Bounds without integrals for a linear rotor in an axial field

(a) A linear rotor has H = L² + V with V = −cos θ + 6 cos³θ, in units of its rotational constant. E₀ is its lowest energy. Enclose E₀ between the extremes of local energies.
(b) As in (a), with V = −6 cos θ + 6 cos³θ.
(c) As in (a), with V = −16 cos θ + 6 cos³θ.

Bounds are rounded outwards (lower ones down, upper ones up). Gaps and percentages come from the rounded numbers as printed.

(a) The ground state has no node, so work among functions of θ alone. Here ∇²ψ = ψ″ + ψ′ cot θ, with weight sin θ. With c = cos θ ∈ [−1, 1], V = 6c³ − c.

The positive function φ = exp(−∫W dθ) has the local energy U = Hφ/φ = V + div W − W², where div W = W′ + W cot θ. Barta's inequality gives E₀ ≥ inf U. If φ has finite energy, its energy is an average of U, so E₀ ≤ sup U too.

With W = (bc² + a) sin θ, U = b²c⁶ + (2ab − b²)c⁴ + (4b + 6)c³ + (a² − 2ab)c² + (2a − 2b − 1)c − a², and inf U is largest near a = −0.938 and b = −1.06. For W = (−27c²/25 − 23/25) sin θ,
  div W = 8c/25 − 108c³/25 and W² = −729c⁶/625 − 513c⁴/625 + 713c²/625 + 529/625
  U = 729c⁶/625 + 513c⁴/625 + 42c³/25 − 713c²/625 − 17c/25 − 529/625
  U + 63/50 = (c + 5/6)²[(c − 1/2)²[(729/625)(c − 1/3)² + 513/250] + (363/10000 − 3c/250)] + (53c/6000 + 1157/120000) ≥ 0
so E₀ ≥ −63/50 = −1.26.

The same form can make sup U small instead. For W = (−3c²/2 − 1) sin θ,
  div W = c − 6c³ and W² = −9c⁶/4 − 3c⁴/4 + 2c² + 1
  U = 9c⁶/4 + 3c⁴/4 − 2c² − 1
  −U = (1 − c²)(9c⁴/4 + 3c² + 1) ≥ 0
so E₀ ≤ 0. Here φ is smooth and bounded.

With W = (kc² + bc + a) sin θ, U = k²c⁶ + 2bkc⁵ + (2ak + b² − k²)c⁴ + (2ab − 2bk + 4k + 6)c³ + (a² − 2ak − b² + 3b)c² + (−2ab + 2a − 2k − 1)c − a² − b, and inf U is largest near a = −0.846, b = 0.415 and k = −0.732. For W = (−5c²/8 + 5c/8 − 3/4) sin θ,
  div W = −5c³/2 + 15c²/8 − c/4 − 5/8 and W² = −25c⁶/64 + 25c⁵/32 − 15c⁴/16 + 5c³/32 + 49c²/64 − 15c/16 + 9/16
  U = 25c⁶/64 − 25c⁵/32 + 15c⁴/16 + 107c³/32 + 71c²/64 − 5c/16 − 19/16
  U + 61/50 = (c − 1/10)²[(c + 4/5)²[(25/64)(c − 17/10)² + 197/128] + (29c/320 + 2453/25600)] + (1673c/128000 + 7407/512000) ≥ 0
so E₀ ≥ −61/50 = −1.22.

The same form can make sup U small instead. For W = (−31c²/30 − 13c/30 − 22/15) sin θ,
  div W = −62c³/15 − 13c²/10 − 13c/15 + 13/30 and W² = −961c⁶/900 − 403c⁵/450 − 484c⁴/225 − 169c³/450 + 961c²/900 + 286c/225 + 484/225
  U = 961c⁶/900 + 403c⁵/450 + 484c⁴/225 + 1009c³/450 − 2131c²/900 − 706c/225 − 773/450
  −13/15 − U = (c + 1)(1 − c)[(961/900)c²(c + 13/31)² + (682/225)(c + 353/682)² + 333/8525] ≥ 0
so E₀ ≤ −13/15 < −0.86. Here φ is smooth and bounded.

So −1.22 ≤ E₀ ≤ −0.86, a gap of 9.2% of the zero-point energy (3.92). Numerically (uncertified) E₀ ≈ −1.078. On the same scale the lower bounds −1.26 and −1.22 miss it by 4.6% and 3.6%, and the upper bounds 0.00 and −0.86 by 28% and 5.6%.

(b) With c = cos θ ∈ [−1, 1], V = 6c³ − 6c.

With W = (bc² + a) sin θ, U = b²c⁶ + (2ab − b²)c⁴ + (4b + 6)c³ + (a² − 2ab)c² + (2a − 2b − 6)c − a², and inf U is largest near a = 0.872 and b = −1.34. For W = (11/12 − 17c²/12) sin θ,
  div W = 14c/3 − 17c³/3 and W² = −289c⁶/144 + 221c⁴/48 − 55c²/16 + 121/144
  U = 289c⁶/144 − 221c⁴/48 + c³/3 + 55c²/16 − 4c/3 − 121/144
  U + 31/30 = (c − 1/5)²[(289/144)(c² + c/5 − 7/6)² + (1 − c)(4829/18000 − 323c/1350) + 4463/129600] + (224/3125 − 1159c/18750) ≥ 0
so E₀ ≥ −31/30 > −1.04.

The same form can make sup U small instead. For W = (3/2 − 3c²/2) sin θ,
  div W = 6c − 6c³ and W² = −9c⁶/4 + 27c⁴/4 − 27c²/4 + 9/4
  U = 9c⁶/4 − 27c⁴/4 + 27c²/4 − 9/4
  −U = (9/4)(1 − c²)(1 − c²)² ≥ 0
so E₀ ≤ 0. Here φ is smooth and bounded.

So −1.04 ≤ E₀ ≤ 0.00, a gap of 68% of the zero-point energy (1.54). Numerically (uncertified) E₀ ≈ −0.772. On the same scale the lower bound misses it by 17%, and the upper by 50%.

(c) With c = cos θ ∈ [−1, 1], V = 6c³ − 16c.

With W = (bc + a) sin θ, U = b²c⁴ + (2ab + 6)c³ + (a² − b² + 3b)c² + (−2ab + 2a − 16)c − a² − b, and inf U is largest near a = 3.02 and b = −1.69. For W = (151/50 − 17c/10) sin θ,
  div W = −51c²/10 + 151c/25 + 17/10 and W² = −289c⁴/100 + 2567c³/250 − 3894c²/625 − 2567c/250 + 22801/2500
  U = 289c⁴/100 − 1067c³/250 + 1413c²/1250 + 77c/250 − 18551/2500
  U + 373/50 = (c − 5/6)²[(289/100)(c + 823/8670)² + 6169/520200] + (4781/360000 − 133c/13500) ≥ 0
so E₀ ≥ −373/50 = −7.46.

The same form can make sup U small instead. For W = (29/6 − 7c/2) sin θ,
  div W = −21c²/2 + 29c/3 + 7/2 and W² = −49c⁴/4 + 203c³/6 − 100c²/9 − 203c/6 + 841/36
  U = 49c⁴/4 − 167c³/6 + 11c²/18 + 55c/2 − 715/36
  −20/3 − U = (c + 1)[(c − 4/5)²(1229/60 − 49c/4) + (383/4500 − 73c/900)] ≥ 0
so E₀ ≤ −20/3 < −6.66. Here φ is smooth and bounded.

So −7.46 ≤ E₀ ≤ −6.66, a gap of 30% of the zero-point energy (2.65). Numerically (uncertified) E₀ ≈ −7.409. On the same scale the lower bound misses it by 1.9%, and the upper by 28%.